Closing an energy window from both sides: 8 electrons in 7 orbitals of the cation NC=[C+]Cl with its H5–N–C2–C3 dihedral at 90°

The cation C₂H₃ClN⁺ (SMILES NC=[C+]Cl, with its heavy atoms numbered from the left), turned about its N–C2 bond so that the dihedral H5–N–C2–C3 is 90° (from 7°). Bond lengths in Å: C2–C3 1.31; C3–Cl 1.57; N–H6 1.01. We keep 8 electrons in 7 localized RHF/6-31G* orbitals, and freeze the other 30. Filled in the mean field: 1 = σ(N–H6), 2 = π(C3–Cl), 3 = π(C2–C3), 4 = p(N). Empty: 5 = π*(C3–Cl), 6 = π*(C2–C3), 7 = σ*(N–H6).

H = Σ h_pq E_pq + ½ Σ (pq|rs)(E_pq E_rs − δ_qr E_ps), where E_pq = a_p†a_q + b_p†b_q, and a and b annihilate up and down electrons. Our bounds are for this finite model, defined by these rounded integrals, with h_pq = h_qp, (pq|rs) = (qp|rs) = (rs|pq) and all others zero. Repulsion integrals under 5 were replaced by their mean field. All energies are in millihartree.
h11 = −3589, h22 = −2381, h33 = −2715, h44 = −3131, h55 = −2437, h66 = −2444, h77 = −2433, h12 = −3, h13 = 25, h14 = −10, h15 = 14, h16 = −82, h17 = −357, h23 = −1, h24 = 3, h25 = −185, h34 = −2, h36 = −54, h37 = 10, h46 = 10, h56 = 1, h57 = −6, h67 = 5
(11|11) = 768, (11|22) = 134, (11|33) = 229, (11|44) = 555, (11|55) = 188, (11|66) = 271, (11|77) = 677, (22|22) = 496, (22|33) = 276, (22|44) = 145, (22|55) = 366, (22|66) = 258, (22|77) = 129, (33|33) = 492, (33|44) = 254, (33|55) = 446, (33|66) = 469, (33|77) = 214, (44|44) = 640, (44|55) = 210, (44|66) = 300, (44|77) = 497, (55|55) = 551, (55|66) = 407, (55|77) = 178, (66|66) = 501, (66|77) = 250, (77|77) = 670
(14|14) = 50, (16|16) = 12, (17|17) = 164, (25|25) = 70, (35|35) = 18, (36|36) = 132, (47|47) = 23, (56|56) = 13, (67|67) = 6
(11|13) = 18, (11|15) = −11, (11|16) = 63, (11|17) = 58, (11|25) = 23, (11|36) = 50, (11|37) = −16, (11|46) = −6, (11|67) = 33, (22|16) = −8, (22|17) = 9, (22|25) = −59, (22|36) = −61, (22|37) = 9, (22|67) = −8, (33|13) = −7, (33|14) = −5, (33|15) = 5, (33|16) = −21, (33|17) = 24, (33|25) = 74, (33|36) = −37, (33|37) = 14, (33|46) = 5, (33|67) = −8, (44|14) = 8, (44|15) = −7, (44|16) = 33, (44|17) = 131, (44|25) = 28, (44|36) = 57, (44|37) = −8, (44|46) = −8, (44|67) = 30, (55|14) = −5, (55|15) = 9, (55|16) = −16, (55|17) = 17, (55|25) = 80, (55|36) = −98, (55|37) = 16, (55|67) = −11, (66|13) = −12, (66|16) = −22, (66|17) = 38, (66|25) = 63, (66|36) = 27, (66|37) = 10, (66|46) = 5, (77|13) = 17, (77|15) = −9, (77|16) = 52, (77|25) = 21, (77|36) = 43, (77|37) = −19, (77|46) = −5, (77|67) = 26
(13|17) = −6, (13|36) = −11, (14|47) = 28, (16|17) = 11, (16|67) = 6, (17|36) = 12, (17|37) = 8, (17|67) = 21, (23|35) = 7, (23|56) = −5, (25|36) = −20, (26|35) = −5, (35|56) = −13, (36|37) = −9, (36|67) = 8

We want a narrow window on the energy E of the lowest singlet. Is the lower bound or the trial state more at fault? The variational 2-RDM (two-electron reduced density matrix) lower bound, or bootstrap, is a semidefinite program. Its unknowns are the one- and two-body moments (expectation values), and it minimizes ⟨H⟩ under conditions that the true state meets. The moments that it finds, the minimizer, need not be those of any state. They can be taken real, and averaged over spin rotations. We start with the sum rules ⟨N⟩ = 8, ⟨E_pq N⟩ = 8⟨E_pq⟩ and ⟨S²⟩ = 0, and with ⟨O†O⟩ ≥ 0 for every O that removes two electrons (the P condition), adds two (Q) or moves one (G). At each step we try further conditions, going on to larger ones, up to a limit, if none gains much. We shortlist them by their results, and from that list keep the cheapest that gains at least nine tenths as much as the best. We then try some larger trial states, and take the smallest that would gain more than that condition did. As if full CI were out of reach, we allow at most 416 coefficients.

For orbital 1, say, α1 = a1†a1, β1 = b1†b1, α1′ = 1 − α1, n1 = E11, m1 = 2 − n1, S1 is its spin, and z1, s1 and d1 project on zero, single and double occupation. A configuration lists the number of electrons in each orbital. The upper bound comes from a cheap configuration-interaction (CI) trial state, here CI in the configurations 2222000, 2202020, 0222002, 2022200, 2112110, 2202200, 2220002 and 1212011, at −15004.371. Its main configurations, with their weights rounded down, are 2222000 96.4%, 2202020 2.2%, 0222002 0.64%, 2022200 0.37%, 2112110 0.10%, 2202200 0.08%. We start from the minimizer's likeliest configuration, and add others, now and later, in order of their gains in perturbation theory. Numbers are computed in floating point unless they are called proved. Proved bounds are rounded outwards. Unproved energies and gains can be off by 1 in their last digit, as we round them so that they add up. Working uses the printed numbers, an expectation value given without working uses the unrounded moments, and a 0 may be a small number rounded.

Step 1. P, Q and G give −15009.525, which leaves a gap of 5.154. We show a few of the moments, rounded, in units of 10⁻⁴. We mostly pick ones that differ a lot from the trial state's, or that a test below depends on.
moment | meaning | trial state | minimizer
z3 | π(C2–C3) empty | 238 | 296
m1n6 | holes in σ(N–H6) times electrons in π*(C2–C3) | 1 | 145
m1n7 | holes in σ(N–H6) times electrons in σ*(N–H6) | 259 | 294
m2n7 | holes in π(C3–Cl) times electrons in σ*(N–H6) | 0 | 170
n5n7 | electrons in π*(C3–Cl) times electrons in σ*(N–H6) | 0 | 173
S3·S5 | spin correlation of π(C2–C3) and π*(C3–Cl) | 3 | 9
E63² | a pair from π(C2–C3) to π*(C2–C3) | −2971 | −3290
Against the trial state, the minimizer changes the terms of H that move no electrons by +11.57. Among the others, it saves most on moving a pair from π(C2–C3) to π*(C2–C3) (−4.22), then a pair from π(C3–Cl) to π*(C3–Cl) (−2.74), then an electron from π(C3–Cl) to π*(C3–Cl) (−1.81).
With K = n5 + n6 + n7 electrons excited, ⟨K(K − 1)⟩/⟨K⟩ would be 1 for double excitations alone. It is 1.00 in the trial state and 1.79 in the minimizer, whose excitations come in larger bunches.

Erdahl's T1 condition is ⟨O†O + OO†⟩ ≥ 0 for any sum O of products of three annihilators. The three-body terms cancel. T2 is like T1, but for products of a creator followed by two annihilators. The negative eigenvalues of the whole T1 matrix, over spin orbitals, add up to −958 in those units, with most weight on products of the orbitals 235 (12%), 167 (11%), 356 (8%) and 136 (6%). Those of T2 add up to −4648, led by 6†25 (4%), 6†36 (3%), 3†17 (3%) and 3†36 (3%).

To find the numbered tests, we scan thousands of simple inequalities at the minimizer, and pick a few that it breaks, favouring short ones with a large estimated gain.

(1) The spin of π*(C3–Cl) can couple to π(C2–C3) only while that holds one electron, and S3·S5 is −¾ in a singlet and ¼ in a triplet. So S3·S5 ≤ ¼ s3.
⟨¼ s3 − S3·S5⟩ = ¼(23) − 9 = −3.25, which is impossible. The trial state gives 0.3.

(2) An odd number of electrons in σ(N–H6), π*(C2–C3) and σ*(N–H6) leaves a net spin. With Y = m1 − n6 − n7 + 1 and T = S1 + S6 + S7, Y + 2Tz is odd, so its square is at least 1, and averaging over rotations gives 3Y² + 4T² ≥ 3.
⟨Y²⟩ = ⟨1 + 3 m1 − n6 − n7 + 2 z1 + 2 d6 + 2 d7 − 2 m1n6 − 2 m1n7 + 2 n6n7⟩ = 10000 + 3(149) − 599 − 162 + 2(74) + 2(285) + 2(75) − 2(145) − 2(294) + 2(110) = 9896
⟨T²⟩ = ⟨¾ s1 + ¾ s6 + ¾ s7 + 2 S1·S6 + 2 S1·S7 + 2 S6·S7⟩ = ¾(2) + ¾(30) + ¾(11) + 2(0) + 2(−1) + 2(−6) = 18.25
⟨3Y² + 4T² − 3⟩ = 3(9896) + 4(18.25) − 30000 = −239, which is impossible. The trial state gives 0.

Braces limit O to some orbitals. Three sets in braces give the orbitals for each of O's three factors. Doublet or quartet limits O to that spin. We can ask that a few orbitals have a positive reduced density matrix, with only the electron numbers and spins that the other orbitals can complete. Its higher moments are new unknowns, shared with any other condition on those orbitals.
A condition's cost is its number of Lagrange multipliers: one for an equation or inequality, and r(r + 1)/2 for each spin block with r rows, which makes 3724 for P, Q and G. Its least eigenvalue is that of its matrix at the current minimizer, in the moments' units, with a row for each distinct product of operators. Its gain is the rise in the bound when we add it and solve again. A density matrix has a row for each allowed state. Higher moments are chosen to make the least eigenvalue as large as possible, even where kept conditions share them.
To search for good orbitals for a type of condition, we estimate the gains of many choices, solve with up to three of the most promising, and list the best. Other candidates may just take the orbitals of a numbered test. In all we solve with 10 conditions, and list 6.
condition | cost | least eigenvalue | gain
density matrix of {3,5} | 15 | −1.5 | 0.015
(1) for every choice of orbitals | 42 | – | 0.015
T2 on {5,6}†{2}{2,5,6} | 65 | −18 | 0.140
density matrix of {1,6,7} | 105 | −1.3 | 0.279
quartet T1 on {1,2,3,5,6,7} | 210 | −14 | 0.245
density matrices of {2,5,6} and {3,5,6} | 210 | −2.1 | 0.556
We keep the density matrices of {2,5,6} and {3,5,6}, and the gap falls to 4.598.

We can also lower the upper bound. The trial state has 10 coefficients, one for each spin-adapted configuration, and we try some with more.
trial state | coefficients | fall in energy
the same CI with 2202011 and 0202022 added | 12 | 1.364
the same CI with 2202011, 0202022, 2122100 and 2212010 added | 14 | 2.211
CI with a fixed number of electrons in each group of orbitals (2 in {1,7}, 2 in {2,5}, 2 in {3,6}, 2 in {4}) | 37 | 1.390
CISDT (up to three electrons moved from 2222000) | 255 | 2.381
We move to the same CI with 2202011 and 0202022 added, at −15005.735, and the gap falls to 3.234.

Step 2.
moment | meaning | trial state | minimizer
m1n6 | holes in σ(N–H6) times electrons in π*(C2–C3) | 8 | 120
m2n7 | holes in π(C3–Cl) times electrons in σ*(N–H6) | 0 | 159
n5n7 | electrons in π*(C3–Cl) times electrons in σ*(N–H6) | 0 | 164
E52² | a pair from π(C3–Cl) to π*(C3–Cl) | −1204 | −1519
E51n6 | an electron from σ(N–H6) to π*(C3–Cl), times electrons in π*(C2–C3) | 0 | 113
⟨K(K − 1)⟩/⟨K⟩ is 1.64, against 1.02 in the trial state.

The negative eigenvalues of T1 add up to −710, led by 167 (10%), 136 (8%), 356 (7%) and 235 (7%). Those of T2 add up to −3507, led by 6†36 (3%), 7†17 (3%), 1†27 (3%) and 3†17 (2%).

(3) This tests the amplitude for moving an electron from π*(C2–C3) to σ*(N–H6) with the T2 operators u = E51a7, v = E51a6 and w = E67a6, writing (u,v) for ⟨u†v + vu†⟩.
(u,u) = ⟨n7 + ½ m1n5 − ½ m1n7 − ½ n5n7 − 2 S1·S5⟩ = 161 + ½(141) − ½(295) − ½(164) − 2(0) = 2
(v,v) = ⟨n6 + ½ m1n5 − ½ m1n6 − ½ n5n6 − 2 S1·S5⟩ = 592 + ½(141) − ½(120) − ½(62) − 2(0) = 571.5
(w,w) = ⟨n6 − d6 − 2 S6·S7⟩ = 592 − 281 − 2(−6) = 323
(u,v) = ⟨E76 − ½ E76m1 − ½ E76n5⟩ = −70 − ½(7) − ½(−17) = −65
(u,w) = ⟨−½ E51n6⟩ = −½(113) = −56.5
(v,w) = ⟨E51E76⟩ = −54
For O = 8u + v + w, (O,O) = 64(2) + 571.5 + 323 + 16(−65) + 16(−56.5) + 2(−54) = −1029.5, which is impossible. The trial state gives 525. Mixing in 1029.5/1554.5 ≈ 66% of the trial state would repair it, so alone it can close at most that much of the gap.

(4) This tests the amplitude for moving an electron from σ(N–H6) to π(C2–C3) with the T1 operators u = b1a6a7, v = b3a6a7 and w = a3a7b7.
(u,u) = ⟨β1α6α7 + β1′α6′α7′⟩ = ⟨½ m1 − ¼ m1n6 − ¼ m1n7 + ¼ n6n7 − ⅓ S1·S6 − ⅓ S1·S7 + ⅓ S6·S7⟩ = ½(150) − ¼(120) − ¼(295) + ¼(118) − ⅓(0) − ⅓(−1) + ⅓(−6) ≈ −0.9, which is already impossible
(v,v) = ⟨β3α6α7 + β3′α6′α7′⟩ = ⟨½ m3 − ¼ m3n6 − ¼ m3n7 + ¼ n6n7 − ⅓ S3·S6 − ⅓ S3·S7 + ⅓ S6·S7⟩ = ½(619) − ¼(1154) − ¼(122) + ¼(118) − ⅓(−15) − ⅓(−1) + ⅓(−6) ≈ 23.3
(w,w) = ⟨α3α7β7 + α3′α7′β7′⟩ = ⟨½ m3 + d7 − ½ m3n7⟩ = ½(619) + 75 − ½(122) = 323.5
(u,v) = ⟨−b3†b1 + b3†b1α6 + b3†b1α7⟩ = ⟨−½ E31 + ⅓ E31n6 + ⅓ E31n7 + ⅙ E61E36 + ⅙ E71E37⟩ = −½(−26) + ⅓(23) + ⅓(−25) + ⅙(6) + ⅙(4) = 14
(u,w) = ⟨a3†b7†b1a6⟩ = ⟨⅙ E31E76 + ⅓ E71E36⟩ = ⅙(55) + ⅓(66) ≈ 31
(v,w) = ⟨a3†b7†b3a6⟩ = ⟨−⅙ E76m3 + ⅓ E73E36⟩ = −⅙(−131) + ⅓(−66) ≈ −0.2
For O = 8u − 3v − w, (O,O) = 64(−0.9) + 9(23.3) + 323.5 − 48(14) − 16(31) + 6(−0.2) ≈ −694, which is impossible. The trial state gives 277.

We solve with 20 conditions, and list 9. From a long list like this one we also drop some at random, but never the best of all.
condition | cost | least eigenvalue | gain
(3) alone | 1 | – | 0.030
(4) with any coefficients | 6 | −10 | 0.045
density matrix of {1,6,7} | 105 | −1.0 | 0.195
T2 on {5,6}†{1,6}{6,7} | 126 | −12 | 0.049
T1 on {1,3,6,7} | 220 | −17 | 0.146
density matrices of {1,3,5}, {1,3,6}, {1,3,7} and {1,6,7} | 420 | −1.7 | 0.355
quartet T2 on {1,2,3,5,6}†{1,6,7}{3,6,7} | 465 | −15 | 0.254
T1 on {1,3,4,6,7} | 875 | −18 | 0.416
quartet T2 on {1,2,3,6,7}†{1,3,5,6}{2,3,5,6} | 1275 | −17 | 0.388
We keep T1 on {1,3,4,6,7}, and the gap falls to 2.818.

trial state | coefficients | fall in energy
the same CI with 2122100, 2212010, 2002220, 1212002, 0022202, 2012210, 1222001 and 0222020 added | 20 | 1.569
CI with no singly occupied orbital (DOCI) | 35 | −1.669
multireference CISD (up to two electrons moved from 2222000 or 2202020) | 148 | 1.675
CI with at most two singly occupied orbitals | 245 | 0.585
We move to the same CI with 2122100, 2212010, 2002220, 1212002, 0022202, 2012210, 1222001 and 0222020 added, at −15007.304, and the gap falls to 1.249.

Step 3.
moment | meaning | trial state | minimizer
m2n7 | holes in π(C3–Cl) times electrons in σ*(N–H6) | 1 | 162
m3n6 | holes in π(C2–C3) times electrons in π*(C2–C3) | 1090 | 1145
n5n7 | electrons in π*(C3–Cl) times electrons in σ*(N–H6) | 1 | 166
E63² | a pair from π(C2–C3) to π*(C2–C3) | −3193 | −3253
E51m3 | an electron from σ(N–H6) to π*(C3–Cl), times holes in π(C2–C3) | 0 | 130
Against the trial state, the minimizer changes the terms of H that move no electrons by +3.24. Among the others, it saves most on moving a pair from π(C2–C3) to π*(C2–C3) (−0.79), then a pair from π(C3–Cl) to π*(C3–Cl) (−0.65), then an electron from π(C3–Cl) to π*(C3–Cl) (−0.56).
⟨K(K − 1)⟩/⟨K⟩ is 1.58, against 1.01 in the trial state.

The negative eigenvalues of T1 add up to −546, led by 356 (13%), 256 (9%), 127 (8%) and 235 (6%). Those of T2 add up to −2714, led by 1†27 (3%), 5†17 (3%), 7†17 (3%) and 5†25 (3%).

T2′ extends T2 by letting each of its two squares add its own single annihilators, on any of the same orbitals, to O.
(5) This tests the amplitude for moving an electron from σ(N–H6) to π*(C3–Cl) with the T2′ operators u = E51a7, v = E56a7 and w = m3a7.
(u,u) = ⟨n7 + ½ m1n5 − ½ m1n7 − ½ n5n7 − 2 S1·S5⟩ = 160 + ½(145) − ½(286) − ½(166) − 2(1) = 4.5
(v,v) = ⟨n5 − ½ n5n6 − ½ n5n7 + ½ n6n7 − 2 S5·S6⟩ = 178 − ½(52) − ½(166) + ½(89) − 2(−7) = 127.5
(w,w) = ⟨m3 + 2 z3⟩ = 614 + 2(291) = 1196
(u,v) = ⟨½ E61n7 + E51E65⟩ = ½(−3) + (−30) = −31.5
(u,w) = ⟨E51m3⟩ = 130
(v,w) = ⟨E65m3⟩ = −3
For O = 11u + 2v − w, (O,O) = 121(4.5) + 4(127.5) + 1196 + 44(−31.5) − 22(130) − 4(−3) = −1983.5, which is impossible. The trial state gives 3167. So alone it can close at most 1983.5/5150.5 ≈ 39% of the gap.

(6) This tests the amplitude for moving two electrons from π(C2–C3) and π*(C3–Cl) to π(C3–Cl) and π*(C2–C3) with the T1 operators u = a3b5a6, v = a2a6b6 and w = a3b5a7.
(u,u) = ⟨α3β5α6 + α3′β5′α6′⟩ = ⟨½ m3 − ¼ m3n5 − ¼ m3n6 + ¼ n5n6 − ⅓ S3·S5 + ⅓ S3·S6 − ⅓ S5·S6⟩ = ½(614) − ¼(105) − ¼(1145) + ¼(52) − ⅓(3) + ⅓(−15) − ⅓(−7) ≈ 3.8
(v,v) = ⟨α2α6β6 + α2′α6′β6′⟩ = ⟨½ m2 + d6 − ½ m2n6⟩ = ½(155) + 277 − ½(44) = 332.5
(w,w) = ⟨α3β5α7 + α3′β5′α7′⟩ = ⟨½ m3 − ¼ m3n5 − ¼ m3n7 + ¼ n5n7 − ⅓ S3·S5 + ⅓ S3·S7 − ⅓ S5·S7⟩ = ½(614) − ¼(105) − ¼(103) + ¼(166) − ⅓(3) + ⅓(0) − ⅓(−1) ≈ 296
(u,v) = ⟨−a2†b6†b5a3⟩ = ⟨−⅓ E23E65 − ⅙ E63E25⟩ = −⅓(186) − ⅙(−150) = −37
(u,w) = ⟨−a7†a6α3′ + a7†a6β5⟩ = ⟨−⅙ E76m3 + ⅓ E76n5 − ⅙ E73E36 + ⅙ E56E75⟩ = −⅙(−136) + ⅓(−10) − ⅙(−69) + ⅙(6) ≈ 32
(v,w) = 0
For O = 10u + v − w, (O,O) = 100(3.8) + 332.5 + 296 + 20(−37) − 20(32) − 2(0) = −371.5, which is impossible. The trial state gives 113. So alone it can close at most 371.5/484.5 ≈ 77% of the gap.

We solve with 14 conditions, and list 9.
condition | cost | least eigenvalue | gain
(5) alone | 1 | – | 0.012
(6) alone | 1 | – | 0.039
(6) with any coefficients | 6 | −3.3 | 0.040
(5) with any coefficients | 6 | −16 | 0.012
density matrices of {1,2,7}, {1,5,6} and {1,5,7} | 315 | −2.5 | 0.100
quartet T2 on {1,2,3,5,6}†{2,5,6}{3,5,6} | 465 | −16 | 0.163
T2 on {2,5}†{2,3,6}{3,5,6} | 484 | −11 | 0.104
density matrix of {2,3,5,6} | 902 | −0.29 | 0.242
quartet T2 on {1,2,3,6,7}†{1,3,5,6}{2,3,5,6} | 1275 | −17 | 0.238
We keep the density matrix of {2,3,5,6}, and the gap falls to 1.007.

trial state | coefficients | fall in energy
the same CI with 2102120 and 1222010 added | 22 | 0.148
the same CI with 2102120, 1222010, 1202021, 0222011, 0212012, 0112112, 1202012 and 0122102 added | 29 | 0.312
CISD (up to two electrons moved from 2222000) | 91 | −0.829
multireference CISD (up to two electrons moved from 2222000 or 2202020) | 148 | 0.106
We move to the same CI with 2102120, 1222010, 1202021, 0222011, 0212012, 0112112, 1202012 and 0122102 added, at −15007.616, and the gap falls to 0.695.

Step 4.
moment | meaning | trial state | minimizer
m2n5 | holes in π(C3–Cl) times electrons in π*(C3–Cl) | 243 | 266
m2n6 | holes in π(C3–Cl) times electrons in π*(C2–C3) | 24 | 37
m2n7 | holes in π(C3–Cl) times electrons in σ*(N–H6) | 2 | 186
n5n7 | electrons in π*(C3–Cl) times electrons in σ*(N–H6) | 2 | 182
E63² | a pair from π(C2–C3) to π*(C2–C3) | −3216 | −3243
⟨K(K − 1)⟩/⟨K⟩ is 1.54, against 1.01 in the trial state.

The negative eigenvalues of T1 add up to −467, led by 277 (10%), 127 (8%), 356 (8%) and 227 (7%). Those of T2 add up to −2489, led by 1†27 (7%), 5†27 (5%), 2†15 (5%) and 7†15 (4%).

(7) This tests the amplitude for moving an electron from σ(N–H6) to π*(C3–Cl) with the T1 operators u = a2a5a6 and v = a1a2a6.
(u,u) = ⟨α2α5α6 + α2′α5′α6′⟩ = ⟨½ m2 − ¼ m2n5 − ¼ m2n6 + ¼ n5n6 + ⅓ S2·S5 + ⅓ S2·S6 + ⅓ S5·S6⟩ = ½(151) − ¼(266) − ¼(37) + ¼(41) + ⅓(−22) + ⅓(4) + ⅓(−9) = 1
(v,v) = ⟨α1α2α6 + α1′α2′α6′⟩ = ⟨½ n6 + ¼ m1m2 − ¼ m1n6 − ¼ m2n6 + ⅓ S1·S2 + ⅓ S1·S6 + ⅓ S2·S6⟩ = ½(581) + ¼(173) − ¼(53) − ¼(37) + ⅓(2) + ⅓(−1) + ⅓(4) ≈ 313
(u,v) = ⟨a5†a1α2′ − a5†a1α6⟩ = ⟨⅙ E51m2 − ⅙ E51n6 + ⅙ E52E21 + ⅙ E61E56⟩ = ⅙(−7) − ⅙(112) + ⅙(−1) + ⅙(−55) ≈ −29.2
For O = 14u + v, (O,O) = 196(1) + 313 + 28(−29.2) ≈ −309, which is impossible. The trial state gives 276.

Three-positivity is ⟨O†O⟩ ≥ 0 for every O with terms of degree one and three, with the three-body moments as new unknowns.
We solve with 11 conditions, and list 7.
condition | cost | least eigenvalue | gain
(7) with any coefficients | 3 | −1.6 | 0.011
density matrices of {1,2,7}, {1,5,7} and {2,5,7} | 315 | −4.5 | 0.092
quartet T2 on {1,6}†{1,3,5,6,7}{2,3,5,6,7} | 465 | −6.9 | 0.066
T2 on {1,2,3,7}†{1,7}{1,2,7} | 606 | −51 | 0.040
density matrix of {1,2,5,6} | 902 | −0.88 | 0.135
three-positivity on {1,5,7} | 1094 | −30 | 0.079
quartet T2 on {1,2,3,6,7}†{1,3,5,6}{2,3,5,6} | 1275 | −8.5 | 0.136
We keep the density matrix of {1,2,5,6}, and the gap falls to 0.560.

trial state | coefficients | fall in energy
the same CI with 0202202 and 2200022 added | 31 | 0.024
the same CI with 0202202, 2200022, 2212001 and 1212020 added | 33 | 0.044
the same CI with 0202202, 2200022, 2212001, 1212020, 2002211, 2112101, 2102111 and 2202002 added | 39 | 0.081
multireference CISD (up to two electrons moved from 2222000, 2202020 or 0222002) | 202 | −0.014
The condition gained more, so the trial state stays.

Step 5.
moment | meaning | trial state | minimizer
m2n7 | holes in π(C3–Cl) times electrons in σ*(N–H6) | 2 | 55
m3n6 | holes in π(C2–C3) times electrons in π*(C2–C3) | 1107 | 1127
n5n7 | electrons in π*(C3–Cl) times electrons in σ*(N–H6) | 2 | 55
E73m2 | an electron from π(C2–C3) to σ*(N–H6), times holes in π(C3–Cl) | 0 | −44
E52E63 | electrons from π(C3–Cl) to π*(C3–Cl) and from π(C2–C3) to π*(C2–C3) | 627 | 696
Against the trial state, the minimizer changes the terms of H that move no electrons by +1.45. Among the others, it saves most on moving two electrons from π(C3–Cl) and π(C2–C3) to π*(C3–Cl) and π*(C2–C3) (−0.28), then a pair from π(C2–C3) to π*(C2–C3) (−0.27), then a pair from π(C3–Cl) to π*(C3–Cl) (−0.19).
⟨K(K − 1)⟩/⟨K⟩ is 1.26, against 1.01 in the trial state.

The negative eigenvalues of T1 add up to −245, led by 356 (12%), 127 (12%), 236 (10%) and 157 (8%). Those of T2 add up to −1003, led by 5†17 (4%), 3†17 (4%), 7†57 (3%) and 5†36 (3%).

(8) This tests the amplitude for moving an electron from π(C2–C3) to σ*(N–H6) with the T1 operators u = a2a3a6, v = a2a6a7 and w = a3a5a7.
(u,u) = ⟨α2α3α6 + α2′α3′α6′⟩ = ⟨½ n6 + ¼ m2m3 − ¼ m2n6 − ¼ m3n6 + ⅓ S2·S3 + ⅓ S2·S6 + ⅓ S3·S6⟩ = 1
(v,v) = ⟨α2α6α7 + α2′α6′α7′⟩ = ⟨½ m2 − ¼ m2n6 − ¼ m2n7 + ¼ n6n7 + ⅓ S2·S6 + ⅓ S2·S7 + ⅓ S6·S7⟩ = 69
(w,w) = ⟨α3α5α7 + α3′α5′α7′⟩ = ⟨½ m3 − ¼ m3n5 − ¼ m3n7 + ¼ n5n7 + ⅓ S3·S5 + ⅓ S3·S7 + ⅓ S5·S7⟩ = 279
(u,v) = ⟨a7†a3α2′ − a7†a3α6⟩ = ⟨⅙ E73m2 − ⅙ E73n6 + ⅙ E72E23 + ⅙ E63E76⟩ = −12
(u,w) = ⟨−a5†a7†a6a2⟩ = ⟨−⅙ E52E76 + ⅙ E72E56⟩ = 5
(v,w) = ⟨a2†a6†a5a3⟩ = ⟨⅙ E23E65 − ⅙ E63E25⟩ = 50
For O = 20u + 4v − w, (O,O) = 400(1) + 16(69) + 279 + 160(−12) − 40(5) − 8(50) = −737, which is impossible. The trial state gives 1146. So alone it can close at most 737/1883 ≈ 39% of the gap.

We solve with 9 conditions, and list 6.
condition | cost | least eigenvalue | gain
(8) alone | 1 | – | 0.007
T1 on {2,3}{3,7}{5,6} | 126 | −2.4 | 0.014
density matrices of {1,3,6}, {1,3,7}, {1,4,5} and {2,4,5} | 420 | −0.41 | 0.125
quartet T2 on {1,5,6,7}†{1,3,5}{3,5,6,7} | 666 | −8.3 | 0.048
density matrix of {1,3,6,7} | 902 | −0.22 | 0.173
quartet T2 on {1,2,3,6,7}†{1,3,5,6}{2,3,5,6} | 1275 | −3.6 | 0.070
We keep the density matrix of {1,3,6,7}, and the gap falls to 0.387.

trial state | coefficients | fall in energy
the same CI with 0202202 and 2200022 added | 31 | 0.024
the same CI with 0202202, 2200022, 2212001 and 1212020 added | 33 | 0.044
the same CI with 0202202, 2200022, 2212001, 1212020, 2002211, 2112101, 2102111 and 2202002 added | 39 | 0.081
The condition gained more, so the trial state stays.

We stop here, at our limit of five steps.

These five additions cost 3791. Leaving out each addition in turn would lose 0.000, 0.059, 0.261, 0.149 and 0.173. So the density matrices of {2,5,6} and {3,5,6} could now be dropped. For comparison, with the last trial state, P, Q and G would leave 0.493 with all of T1 at a cost of 6958, or 0.150 with all of T2′ at a cost of 74781.

For the conditions that we kept, the Lagrange multipliers write H as a constant plus terms with nonnegative expectation values (a sum-of-squares certificate, too long to print). Rounding them and the trial state, checking in exact arithmetic and rounding the result outwards proves −15008.004 ≤ E ≤ −15007.616.
Evaluating the certificate in the trial state shows where the remaining gap is, rounded so as to add up: 0.010 in P, 0.023 in Q, 0.151 in G, 0.002 in the density matrices of {2,5,6} and {3,5,6}, 0.059 in T1 on {1,3,4,6,7}, 0.061 in the density matrix of {2,3,5,6}, 0.034 in the density matrix of {1,2,5,6} and 0.047 in the density matrix of {1,3,6,7}. Full CI, which is affordable here, gives −15007.757, so 0.141 of the gap is the trial state's own error.